Three different atoms in a one-dimensional trap

Atoms A, B and C of masses 6, 4 and 1 move on a continuous line, each in a harmonic trap with ħ = ω = 1. Pairs repel by gδ(x − x′), with g(AB) = 10, g(AC) = 5 and g(BC) = 5. E is the second level of odd parity of the internal motion, without the centre of mass's ½.

Bounds are rounded outwards (lower ones down, upper ones up). Gaps come from the printed numbers.

In mass-scaled coordinates this is a plane oscillator, where a pair of reduced mass μ makes a δ line of strength γ = g√μ: 10√(12/5) = 15.492 for AB, 5√(6/7) = 4.6291 for AC and 5√(4/5) = 4.4721 for BC. Each ordering fills a wedge of angle φ, with cos²φ = (12/5) × (6/7)/6² = 2/35 (76.17°) for BAC, cos²φ = (12/5) × (4/5)/4² = 3/25 (69.73°) for ABC and cos²φ = (6/7) × (4/5)/1² = 24/35 (34.10°) for ACB. Free levels are 2, 2, 4, 4, 4, 4, 6, 6, …, and hard cores on all three pairs give 1 + 180°/69.73° in ABC, so 2 ≤ E ≤ 3.582.

In the free states with (1, 0) and (0, 1) quanta along and across AB, √π V = 15.492 × [[1, 0], [0, 0]] + 4.6291 × [[2/35, 0.2321], [0.2321, 33/35]] + 4.4721 × [[3/25, −0.3250], [−0.3250, 22/25]] ≈ [[16.293, −0.379], [−0.379, 8.300]], with eigenvalues 8.282 and 16.311, so first order estimates 2 + 16.311/√π = 11.202, beyond even the hard-core value.

Weinstein weakens each line by letting it act on only n Hermite modes. With G their free resolvent, each negative eigenvalue of 1/γ + G(ε) is a level lifted above ε. Take ε = 3.3 and the mode x exp(−x²/2), which leaves 1.8 for the motion across. On one line G = Γ(−0.65)/2Γ(−0.15) = 0.2641. Between lines whose directions differ by θ, √π G = Σⱼ C(2j, j) 4⁻ʲ cos²ʲ⁻¹θ (cos²θ − 2j sin²θ)/(2j + 2 − ε):
AB and AC, θ = 76.17°: √(2/35) × [−1/1.3 − (32/35)/0.7 − (39/490)/2.7 − (1/175)/4.7 − 0.000382/6.7 + …], so the whole series gives G = −0.2840
AB and BC, θ = 69.73°: √(3/25) × [−1/1.3 − (41/50)/0.7 − (153/1000)/2.7 − 0.0232/4.7 − 0.00327/6.7 + …], so G = −0.3914
AC and BC, θ = 180° − 34.10°: −√(24/35) × [−1/1.3 + (1/35)/0.7 − (36/245)/2.7 − (216/1225)/4.7 − 0.161/6.7 + …], so G = 0.4149.
On AB, AC and BC, 1/γ + G = [[0.0645 + 0.2641, −0.2840, −0.3914], [−0.2840, 0.2160 + 0.2641, 0.4149], [−0.3914, 0.4149, 0.2236 + 0.2641]], with eigenvalues −0.0018, 0.127 and 1.17. Of two free levels under 3.3, one can stay, so E ≥ 3.3. At 3.35, [[0.378, −0.294, −0.404], [−0.294, 0.530, 0.401], [−0.404, 0.401, 0.537]] lifts zero of two, too few.

Rayleigh–Ritz with polynomials in each wedge's polar coordinates gives upper bounds. Gaps are relative to the shift from 2, about 1.37.
n | trial functions | lower | upper | gap | time
1 | hard cores | 3.30 | 3.59 | 21% | 0.10 s
2 | 18 | 3.364 | 3.389 | 1.8% | 0.12 s
4 | 60 | 3.36813 | 3.36861 | 0.035% | 0.16 s
8 | 126 | 3.368513 | 3.368575 | 0.0045% | 0.28 s
16 | 270 | 3.3685642 | 3.3685735 | 0.00068% | 0.55 s
32 | 432 | 3.3685718 | 3.3685735 | 0.00012% | 1.5 s
So 3.3685718 ≤ E ≤ 3.3685735. Eight modes give 3.285 without AB (whose trial ⟨V⟩ is 0.040), 3.353 without AC (whose trial ⟨V⟩ is 0.012) and 3.180 without BC (whose trial ⟨V⟩ is 0.154).

The same methods enclose the other low levels of this symmetry.
level | free | bounds (lower at n = 8) | all cores hard
lowest | 2 | [3.179669, 3.179713] | 1 + 180°/76.17° ≈ 3.363 in BAC
third | 4 | [5.11425, 5.11438] | 3 + 180°/76.17° ≈ 5.363 in BAC
fourth | 4 | [5.22244, 5.22257] | 3 + 180°/69.73° ≈ 5.581 in ABC
fifth | 4 | [5.35650, 5.35669] | 1 + 360°/76.17° ≈ 5.726 in BAC
sixth | 4 | [5.600762, 5.600766] | 1 + 360°/69.73° ≈ 6.163 in ABC

Scaling all couplings:
g(AB), g(AC), g(BC) | lower at n = 16 | upper
1, 0.5, 0.5 | 2.5776013 | 2.5776023
5, 2.5, 2.5 | 3.1776367 | 3.1776442
20, 10, 10 | 3.472820 | 3.472831
100, 50, 50 | 3.559028 | 3.559041